Exactly solvable pieces for the SU(4) Heisenberg model on a partly bond-decorated kisrhombille lattice, J = (3/4, 1/2, 1, 2/3)

SU(4) spins, each with four colours, sit on the infinite kisrhombille lattice with an extra site on each bond of one kind. Its 2D cell has twelve sites (A, B1, B2, C1 to C3, D1 to D6), and B1(1,0) is B1 shifted by (1,0) cells. Each cell's 24 bonds form four symmetry classes:
class 1, J₁ = 3/4: A–B1, A–B1(1,0), A–B1(0,1), A–B2, A–B2(1,0), A–B2(1,−1) (original bonds, making a connected net)
class 2, J₂ = 1/2: B1–D2, B1–D3(0,−1), B1–D6, B2–D1, B2–D4(−1,1), B2–D5 (making three-arm stars)
class 3, J₃ = 1: C1–D2, C1–D5, C2–D4, C2–D6, C3–D1, C3–D3 (making three-site paths)
class 4, J₄ = 2/3: A–C1, A–C1(1,0), A–C2, A–C2(0,1), A–C3, A–C3(1,−1) (original bonds, making a connected net)
H = Σ J Pᵢⱼ counts each bond once, and Pᵢⱼ swaps two sites' colours. Bound the ground-state energy per site, e.

Decimal bounds are rounded outwards (lower ones down, upper ones up). Gaps and percentages come from the printed numbers.

Let pₖ be the mean of ⟨P⟩ over class k. The classes have 1/2, 1/2, 1/2 and 1/2 bonds per site, so e = (3/8)p₁ + (1/4)p₂ + (1/2)p₃ + (1/3)p₄. An operator inequality on a small piece, averaged over its symmetry copies, constrains p₁, p₂, p₃ and p₄ in any state. Minimizing e under such constraints gives a lower bound. A piece's sites are numbered as listed. The sum C of all swaps within a set equals Σ (column − row) over the boxes of its Young diagram, which has at most four rows, and subsets' diagrams combine by the Littlewood–Richardson rule. Diagrams are given by row lengths, in the order of the C terms.

Single bonds allow −1 ≤ p₁, p₂, p₃, p₄ ≤ 1, so e ≥ −35/24, with the optimum p = (−1, −1, −1, −1).

Stars.
(a) On the four-arm star {C1, A, D2, D5, A(−1,0)}, P₁₂+P₁₃+P₁₄+P₁₅ = C(1…5) − C(2…5) has minimum −3, at [2,1³] [2,1,1] (C = −5, −2), and next −2, for example at [2,2,1] [2,2] (C = −2, 0). Its bonds 1–3, 1–4 (class 3) and 1–2, 1–5 (class 4) give 2p₃ + 2p₄ ≥ −3, which the last optimum's −4 violates.
(b) On the six-arm star {B1, A, D2, D6, A(−1,0), A(0,−1), D3(0,−1)}, P₁₂+P₁₃+P₁₄+P₁₅+P₁₆+P₁₇ = C(1…7) − C(2…7) has minimum −3, at [2³,1] [2³] (C = −6, −3), [3,2,1,1] [3,2,1] (C = −3, 0) and [4,1³] [4,1,1] (C = 0, 3), and next −2. Its bonds 1–2, 1–5, 1–6 (class 1) and 1–3, 1–4, 1–7 (class 2) give 3p₁ + 3p₂ ≥ −3, which the last optimum's −6 violates.
(c) On the twelve-arm star {A, B1, B2, C1, C2, C3, B1(1,0), B1(0,1), B2(1,0), C1(1,0), C2(0,1), B2(1,−1), C3(1,−1)}, P₁₂+P₁₃+P₁₄+P₁₅+P₁₆+P₁₇+P₁₈+P₁₉+P₁,₁₀+P₁,₁₁+P₁,₁₂+P₁,₁₃ = C(1…13) − C(2…13) has minimum −3, at [4³,1] [4³] (C = 3, 6), [5,4,3,1] [5,4,3] (C = 6, 9), [5,5,2,1] [5,5,2] (C = 9, 12) and others, and next −2. Its six class-1 and six class-4 bonds give 6p₁ + 6p₄ ≥ −3, which the last optimum's −12 violates.
By p₃ ≥ −1, (a), (b) and (c), e = (7/24)p₃ + (5/48)(2p₃ + 2p₄) + (1/12)(3p₁ + 3p₂) + (1/48)(6p₁ + 6p₄) ≥ −7/24 − 5/16 − 1/4 − 1/16 = −11/12, now at p = (0, −1, −1, −1/2).

Complete multipartite pieces.
(d) On the complete bipartite graph of 2 + 3 sites {A, A(1,0), B1(1,0), B2(1,0), C1(1,0)}, P₁₃+P₁₄+P₁₅+P₂₃+P₂₄+P₂₅ = C(1…5) − C(3…5) − C(1,2) has minimum −4, at [2,1³] [2,1] [1,1] (C = −5, 0, −1), and next −3, for example at [2,1³] [1³] [2] (C = −5, −3, 1). Its bonds 1–3, 1–4, 2–3, 2–4 (class 1) and 1–5, 2–5 (class 4) give 4p₁ + 2p₄ ≥ −4, which the last optimum's −1 satisfies.
They gain nothing, as p = (0, −1, −1, −1/2) still satisfies all 5 inequalities kept for these pieces. The others aren't listed here.

Trial states give upper bounds.
A group of n sites, antisymmetrized in n colours, has P = −1 inside. Between groups of n and m sites with s colours in common, ⟨P⟩ = s/(nm).
Colour {A, B1, B2} with 1,2,3, {C1, D2, D5} with 1,2,4, {C2, D4, D6} with 1,2,4 and {C3, D1, D3} with 1,2,4, and repeat in every cell. Then p₁ = (2 × (−1) + 4 × 1/3)/6 = −1/9, p₂ = 2/9, p₃ = −1 and p₄ = 2/9, so e ≤ −89/216 < −0.4120.
Colour {A, C3(1,−1), D1(1,−1), D3(1,−1)} with 1,2,3,4, {B1, C2, D4, D6} with 1,2,3,4 and {B2, C1, D2, D5} with 1,2,3,4, and repeat in every cell. Then p₁ = 1/4, p₂ = (2 × (−1) + 4 × 1/4)/6 = −1/6, p₃ = −1 and p₄ = (−1 + 5 × 1/4)/6 = 1/24, so e ≤ −125/288 < −0.4340.
Random colours have e = 35/96, and the second state gains 115/144 on that.

Each row keeps the pieces above it, except in the last column. Gaps run from the exact fractions above to the −125/288 of the second state, relative to that gain.
pieces added | inequalities kept for these pieces (the strongest for each left side) | e ≥ | gap | e ≥ from these and single bonds
single bonds | 8 | −1.4584 | 128% | −1.4584
stars | 18 | −0.9167 | 60% | −0.9167
complete multipartite pieces | 5 | −0.9167 | 60% | −1.1250
The last column also rests on:
  2p₁ + p₂ + p₃ + 2p₄ ≥ −4, from equal weights on the complete bipartite graph of 2 + 3 sites {B1, C1, A, D2, A(−1,0)}
  for complete multipartite pieces, e = (5/48)p₂ + (17/48)p₃ + (1/48)(4p₁ + 2p₄) + (7/48)(2p₁ + p₂ + p₃ + 2p₄) ≥ −5/48 − 17/48 − 1/12 − 7/12 = −9/8
Of the inequalities kept in all rows together, 18 aren't printed above, as no bound in the table needs them.

So −0.9167 ≤ e ≤ −0.4340. The second state leaves slack 0 in p₃ ≥ −1, 13/12 in (a), 13/4 in (b) and 19/4 in (c). Multiplied by 7/24, 5/48, 1/12 and 1/48, that is 0%, 23%, 56% and 21% of the gap of 139/288. With e ≤ −125/288, single bonds and the lettered inequalities force p₃ ≤ −0.034. Separable pairs have p₃ ≥ 0, so there are entangled bonds in class 3.

With unweighted pieces alone, the bound depends on the number of colours as follows:
colours | inequalities that decide | e ≥
2 | 2p₃ + p₄ ≥ −1 (three-arm star); 2p₃ + 2p₄ ≥ −1 (four-arm star); 6p₁ ≥ −1 (six-arm star); 3p₁ + 3p₂ ≥ −1 (six-arm star) | −17/48
3 | 2p₃ + p₄ ≥ −2 (three-arm star); 2p₃ + 2p₄ ≥ −2 (four-arm star); 6p₁ ≥ −2 (six-arm star); 3p₁ + 3p₂ ≥ −2 (six-arm star) | −17/24
4 | p₃ ≥ −1 (bond); 2p₃ + 2p₄ ≥ −3 (four-arm star); 3p₁ + 3p₂ ≥ −3 (six-arm star); 6p₁ + 6p₄ ≥ −3 (twelve-arm star) | −11/12
5 | p₂ ≥ −1 (bond); p₃ ≥ −1 (bond); 3p₁ + 3p₂ ≥ −4 (six-arm star); 6p₁ + 6p₄ ≥ −4 (twelve-arm star) | −71/72
6 | p₂ ≥ −1 (bond); p₃ ≥ −1 (bond); 3p₁ + 3p₂ ≥ −5 (six-arm star); 6p₁ + 6p₄ ≥ −5 (twelve-arm star) | −19/18
8 | p₁ ≥ −1 (bond); p₂ ≥ −1 (bond); p₃ ≥ −1 (bond); 6p₁ + 6p₄ ≥ −7 (twelve-arm star) | −85/72